Anisotropic two-mode Rabi model with a Kerr term: lowest level of a sector

A doublet (σz = ±1, σ₊ = σ₋† = |↑⟩⟨↓|) couples to untruncated oscillators a and b. In units of a's quantum,
H = a†a + 1.25b†b + 2.5σz + 0.05a†²a² + 0.25(abσ₊ + a†b†σ₋) + 0.1(a†b†σ₊ + abσ₋).
Enclose the lowest energy E among the states that H connects to |1,0,↓⟩ (one quantum in a, none in b).

Bounds are rounded outwards (lower ones down, upper ones up). Gaps, misses and percentage errors come from the printed numbers.

abσ₊ annihilates |1,0,↓⟩, and a†b†σ₊ and a†b†σ₋ alternately generate |1,0,↓⟩, |2,1,↑⟩, |3,2,↓⟩, |4,3,↑⟩, |5,4,↓⟩, …. In this chain d(n) = ⟨n|H|n⟩ and β(n) = ⟨n−1|H|n⟩², counting sites from 0.
|2j+1,2j,↓⟩: d(2j) = (2j+1) + 1.25(2j) − 2.5 + 0.05(2j+1)(2j) = 0.2j² + 4.6j − 1.5, β(2j) = 0.0625(2j+1)(2j).
|2j+2,2j+1,↑⟩: d(2j+1) = (2j+2) + 1.25(2j+1) + 2.5 + 0.05(2j+2)(2j+1) = 0.2j² + 4.8j + 5.85, β(2j+1) = 0.01(2j+2)(2j+1).
Thus d = −1.5, 5.85, 3.3, 10.85, 8.5, 16.25, 14.1, 22.05, … and β = 0, 0.02, 0.375, 0.12, 1.25, 0.3, 2.625, 0.56, ….

For any weight q > 0, a link can lower the energy by at most qψ(n)² + (β/q)ψ(n−1)², by a completed square. So H ≥ diag R, with R(n) = d(n) − q(n) − β(n+1)/q(n+1) and q(0) = 0. The weights q(2j) = 2j+1 and q(2j+1) = 2.5(2j+2) give, for n ≥ 1,
R(2j) = 0.2j² + 4.6j − 1.5 − (2j+1) − 0.004(2j+1) = 0.2j² + 2.592j − 2.504,
R(2j+1) = 0.2j² + 4.8j + 5.85 − 2.5(2j+2) − 0.0625(2j+2) = 0.2j² − 0.325j + 0.725.
So R = −1.504, 0.725, 0.288, 0.6, 3.48, … and E ≥ R(0) = −1.504.

Now keep sites 0 to 3 exact. For the tail, q(2j) = 1.25(2j+1) and q(2j+1) = 1.25(2j+2) give, for n ≥ 1,
R(2j) = 0.2j² + 4.6j − 1.5 − 1.25(2j+1) − 0.008(2j+1) = 0.2j² + 2.084j − 2.758,
R(2j+1) = 0.2j² + 4.8j + 5.85 − 1.25(2j+2) − 0.05(2j+2) = 0.2j² + 2.2j + 3.25.
Beyond site 3, R(n) ≥ R(4) = 2.21 ≥ x = −1.5029, so there the pivots of H − x, eliminated inwards by p(n) = d(n) − x − β(n+1)/p(n+1), are at least q(n). From q(4) = 6.25, rounding down:
p(3): 12.3529 − 1.25/6.25 → 12.1529
p(2): 4.8029 − 0.12/12.1529 → 4.793
p(1): 7.3529 − 0.375/4.793 → 7.2746
p(0): 0.0029 − 0.02/7.2746 → 0.0001
All are positive, so E ≥ −1.5029. The state ψ = (50, −1) has Σψ² = 2501 and Σdψ² = −3750 + 5.85 = −3744.15, and the links subtract 2(50√0.02) ≥ 14.14, so ⟨H⟩ ≤ (−3744.15 − 14.14)/2501 ≤ −1.5027.

The coupling lowers the level by S = d(0) − E ≈ 0.00275. Each row is a separate certificate, whose pivots keep more digits than the worked ones.
last site kept | lower (pivots) | upper (chain cut there) | gap/S | time
1 | −1.502758 | −1.502720 | 0.014 | 4 ms
2 | −1.50274942 | −1.50274926 | 5.8e-5 | 4 ms
3 | −1.5027493268 | −1.5027493257 | 4.0e-7 | 5 ms

The bound −1.504 misses by 45% of S, of which 68% is ⟨R⟩ − R(0) and 32% the dropped squares. Uncertified, ⟨a†a⟩ ≈ 1.00, ⟨b†b⟩ ≈ 3.90e-4 and ⟨σz⟩ ≈ −0.999.

Second-order perturbation theory about site 0 gives −1.5 − 0.02/7.35 ≈ −1.502721, which is too high by 1.0% of S. Fourth order adds (0.02/7.35²)(0.02/7.35 − 0.375/4.8) ≈ −0.000028, and the sum, −1.502749, is too high by 0.012% of S. Without the odd links (rotating-wave approximation) the lowest level is the unpaired |1,0,↓⟩, at −1.5, which is too high by 100% of S.

With the couplings scaled by λ, new round weights, and the miss and S taken from each row's upper bound:
λ | bound from the least R | E | its miss/S
0.25 | −1.5002500 | [−1.5001702, −1.5001701] | 47%
0.5 | −1.501000 | [−1.500683, −1.500682] | 47%
1.5 | −1.50900 | [−1.50627, −1.50626] | 44%
2 | −1.51600 | [−1.51136, −1.51135] | 41%
3 | −1.53600 | [−1.52702, −1.52701] | 33%